Stark shift of 2-methylbut-3-yn-2-ol at 10 kV/cm

Treat 2-methylbut-3-yn-2-ol (SMILES C#CC(C)(C)O), with the dihedral C(also bonded to C)–C–O–H near 55°, as a rigid rotor with principal axes a, b and c, ignoring nuclear spin and any torsion or inversion (whose tunnelling can average away a component of a real dipole). Its calculated dipole (B3LYP/def2-SVPD) is 0.56 D along the a axis, 1.08 D along the b axis and 0.68 D along the c axis. With no angular momentum about the field, a state is a function of the field's direction n = (x, y, z) in the frame (a, b, c). In GHz, with its rounded rotational constants, a coupling of 0.5034 per D·kV/cm and L = −i n×∇ on the unit sphere,

H = 4.775 L_x² + 2.747 L_y² + 2.678 L_z² − 2.82x − 5.44y − 3.42z.

Bound its lowest eigenvalue E, and how well 10 kV/cm orients the dipole. All claims are about this model, not about experiment.

Bounds, including derived ones and any figure marked "at least", are rounded outwards (lower ones down, upper ones up), and the field term's minimum is rounded down. Gaps and percentages come from the printed bounds.

The field term alone gives E ≥ −7.01730. To use the kinetic energy, take Barta's bound E ≥ min Hψ/ψ with ψ = exp(k·n). The linear part of this local energy is (5.425k_x − 2.82)x + (7.453k_y − 5.44)y + (7.522k_z − 3.42)z, and the rest is −4.775(n×k)_x² − 2.747(n×k)_y² − 2.678(n×k)_z². Cancelling the linear part, with k ≈ (0.52, 0.73, 0.455), proves E ≥ −4.27. The better choice k = (0.33, 0.504, 0.315) has

Hψ/ψ ≈ −1.0298x − 1.6837y − 1.0506z − 0.9528x² + 0.8908xy + 0.5711xz − 0.7654y² + 1.5162yz − 1.5121z².

Add 1.985(x² + y² + z² − 1), which is zero, and complete the squares:

1.032(x + 0.4315y + 0.2766z − 0.4988)² + 1.027(y + 0.6179z − 0.6032)² + 0.001619(z + 0.04657)² − 2.6156.

Done in exact fractions, this gives E ≥ −2.616.

From above, k = (0.42, 0.62, 0.39) has |⟨n⟩| = coth 2|k| − 1/(2|k|) = 0.478507, with |k| = 0.844334, and energy (0.478507/0.844334)(2.7125·0.42² + 3.7265·0.62² + 3.761·0.39² − 2.82·0.42 − 5.44·0.62 − 3.42·0.39). Hence E ≤ −1.931.

For a convergent ladder, keep the spherical harmonics up to J, and within the rest replace the field term by its minimum, about −7.01730. That lowers H and leaves only shell J + 1 coupled; higher shells lie above 2.678(J + 2)(J + 3) − 7.01730. At J = 0 the coupled levels solve E = −2.82²/[3(−1.592 − E)] − 5.44²/[3(0.436 − E)] − 3.42²/[3(0.505 − E)], and the bound is the least of all these.

J | lower | Ritz (upper) | gap/|E| | time
0 | −4.1 | 0 | 210% | 5 ms
1 | −2.00 | −1.84 | 8.2% | 5 ms
2 | −1.9487 | −1.9468 | 0.098% | 8 ms
3 | −1.9483398 | −1.9483320 | 0.00040% | 6 ms
4 | −1.9483389 | −1.9483388 | 5.1×10⁻⁶% | 6 ms

So the exponentials miss E by 34% from below and 0.89% from above, and the ladder passes them at J = 1 and J = 2. Second-order perturbation theory, −(2.82²/5.425 + 5.44²/7.453 + 3.42²/7.522)/3 = −2.331, is too low by at least 0.38. Harmonic libration about the field, with quanta 6.153 and 7.898, gives half their sum less 7.01730, or 0.008, too high by at least 1.9. Taken alone, the dipole along a gives [−0.46036, −0.46035], the dipole along b gives [−1.1893, −1.1892] and the dipole along c gives [−0.49495, −0.49494]; their sum is too low by at least 0.19.

E is concave in the field, and its slope against the relative field is −√(2.82² + 5.44² + 3.42²)⟨cos⟩, for the angle between dipole and field. At 9.9 and 10.1 kV/cm it is at least −1.91478 and −1.98209, against at most −1.94833 midway. So (−1.91478 + 1.94833)/0.01 ≤ √(2.82² + 5.44² + 3.42²)⟨cos⟩ ≤ (−1.94833 + 1.98209)/0.01, and for 2-methylbut-3-yn-2-ol ⟨cos⟩ lies in [0.4781, 0.4811]. The last Ritz state has ⟨n⟩ = (0.239, 0.355, 0.222), uncertified, for a dipole along (0.402, 0.775, 0.487). The next eigenvalue of this H, 5.425 above E without a field, lies in [4.846164, 4.846166] by the last row's matrices, which is 6.79450 to 6.79451 above it.

Gaps and ratios use the printed bounds unless stated. Intermediate decimals and uncertified values are each rounded from full precision. The comparisons with E use the table's best bounds, which are tighter than the worked exponentials'.